A two-dimensional donor in a disc with a magnetic field: Temple and Lehmann bounds

In effective atomic units, H = ½(−i∇ + A)² − 1/r acts in the 2D continuum region r < 6, with ψ = 0 at r = 6. The vector potential A_φ = 0.025r describes a uniform field B = 0.05. States go as e^(imφ). Enclose E, the lowest level with m = −2. Levels are counted within that sector.

Bounds, including intermediate ones, are rounded outwards (lower ones down, upper ones up). Gaps and percentages come from the printed numbers.

If E < ρ ≤ E₂, the second level, then (H − E)(H − ρ) ≥ 0. That gives Temple's E ≥ ⟨H⟩ − variance/(ρ − ⟨H⟩) whenever ⟨H⟩ < ρ. Here ½(m/r + A_φ)² = 2/r² − 0.05 + 0.0003125r². The terms −0.05 + 0.0003125r² are at least −0.05. Removing the wall at r = 6 lowers every level, to the Coulomb level n = 2 + 3/2 = 7/2, so E₂ ≥ −1²/(2·3.5²) − 0.05 ≥ −0.09082. A share 0.29 of the kinetic energy holds −1/r above its level n = 5/2, −0.08/0.29. The other 0.71 sees the empty cavity, whose second level exceeds 0.984, so E₂ ≥ 0.71·0.984 − 0.08/0.29 − 0.05 ≥ 0.3727. The tangent 1/r ≤ (39/32)/r² + 8/39 turns the empty cavity's Bessel order 2 into 5/4. That function's second positive zero exceeds 7.372, so E₂ ≥ 7.372²/72 − 8/39 − 0.05 ≥ 0.4996. Rounding down, take ρ = 0.49.

Put r = 6x and write the radial function as r² f(x). On 0 < x < 1,
  Hf = [−100x f″ − 500f′ − (1200 + 360x − 81x³)f]/(7200x).
The measure is x⁵ dx, and f needs f(1) = 0. The first three basis functions are
  f₁ = 1 − x,  Hf₁ = −(7/72)/x + 7/60 + (1/20)x + (9/800)x² − (9/800)x³
  f₂ = x − x²,  Hf₂ = −(5/72)/x + (7/60)x + (1/20)x² + (9/800)x³ − (9/800)x⁴
  f₃ = x² − x³,  Hf₃ = −1/6 + (1/8)x + (7/60)x² + (1/20)x³ + (9/800)x⁴ − (9/800)x⁵
i, j | ⟨fᵢ, fⱼ⟩ | ⟨fᵢ, Hfⱼ⟩ | ⟨Hfᵢ, Hfⱼ⟩
1, 1 | 1/168 | 2789/6048000 | ≈4.63405496e-4
1, 2 | 1/252 | 577/1188000 | ≈5.94890324e-4
2, 2 | 1/360 | 17947/33264000 | ≈7.71438000e-4
1, 3 | 1/360 | 2171/4752000 | ≈6.78252925e-4
2, 3 | 1/495 | 11327/21621600 | ≈8.91282934e-4
3, 3 | 1/660 | 45299/86486400 | ≈0.00104850145

Alone, f₁ has ⟨H⟩ = 2789/36000 ≈ 0.077 and variance 0.07185. Subtracting 0.07185/0.413 ≈ 0.174 gives E ≥ −0.097.
The 2×2 secular equation ε² − 0.810023ε + 0.0163931 ≈ 0 has roots 0.020771 and 0.78926 (rounded up), so E ≤ 0.020771. Lehmann's vector, which maximizes the Temple bound, is near
  f = 4f₁ − 3f₂ = 4 − 7x + 3x²,
  Hf = −(13/72)/x + 7/15 − (3/20)x − (21/200)x² − (63/800)x³ + (27/800)x⁴,
with ⟨H⟩ = 19211/831600 ≈ 0.02310 and variance 0.002669. Subtracting 0.002669/0.4669 ≈ 0.00572 gives E ≥ 0.01738.
The 3×3 secular equation ε³ − 2.61459ε² + 1.20089ε − 0.0215087 ≈ 0 has roots 0.018664, 0.56840 and 2.0276 (rounded up), so E ≤ 0.018664. Lehmann's vector is near
  f = 31f₁ − 40f₂ + 14f₃ = 31 − 71x + 54x² − 14x³,
  Hf = −(17/72)/x + 77/60 − (41/30)x − (43/2400)x² − (79/800)x³ + (243/400)x⁴ − (63/400)x⁵,
with ⟨H⟩ ≈ 0.0186948 and variance 3.863e-5. Subtracting 3.863e-5/0.4713 ≈ 0.0000820 gives E ≥ 0.0186128.

More polynomials close the gap, which is given relative to Δ = E₂ − E ≈ 0.548:
functions | Ritz upper | Temple with Ritz's vector | Lehmann lower | gap/Δ | seconds
1 | 0.08 | −0.10 | −0.10 | 0.33 | 0.001
2 | 0.0208 | 0.0081 | 0.0175 | 0.0060 | 0.002
3 | 0.018664 | 0.018536 | 0.018614 | 9.1e-5 | 0.003
4 | 0.01865507 | 0.01865376 | 0.01865447 | 1.1e-6 | 0.003
6 | 0.018654990544 | 0.018654990376 | 0.018654990456 | 1.6e-10 | 0.006

The lower bound that each floor gives, with three functions (the last is min Hψ/ψ for a polynomial with one node):
floor | ρ | Lehmann
free atom | −0.09082 | no bound
shared kinetic energy | 0.3727 | 0.0185934
inverse-square tangent | 0.4996 | 0.0186159
local energy | 0.566 | 0.0186307
At ρ = 0.49, raising the lower bound from 0.018614 to 0.018654990456 closes 82% of the 3-function gap.

The sector's lowest level of H + g/r is concave in g, with slope ⟨1/r⟩. Local-energy bounds put it above 0.05045 at g = 0.1, above −0.01359 at g = −0.1 and below 0.01866 at g = 0. The two chords give 0.3179 ≤ ⟨1/r⟩ ≤ 0.3225.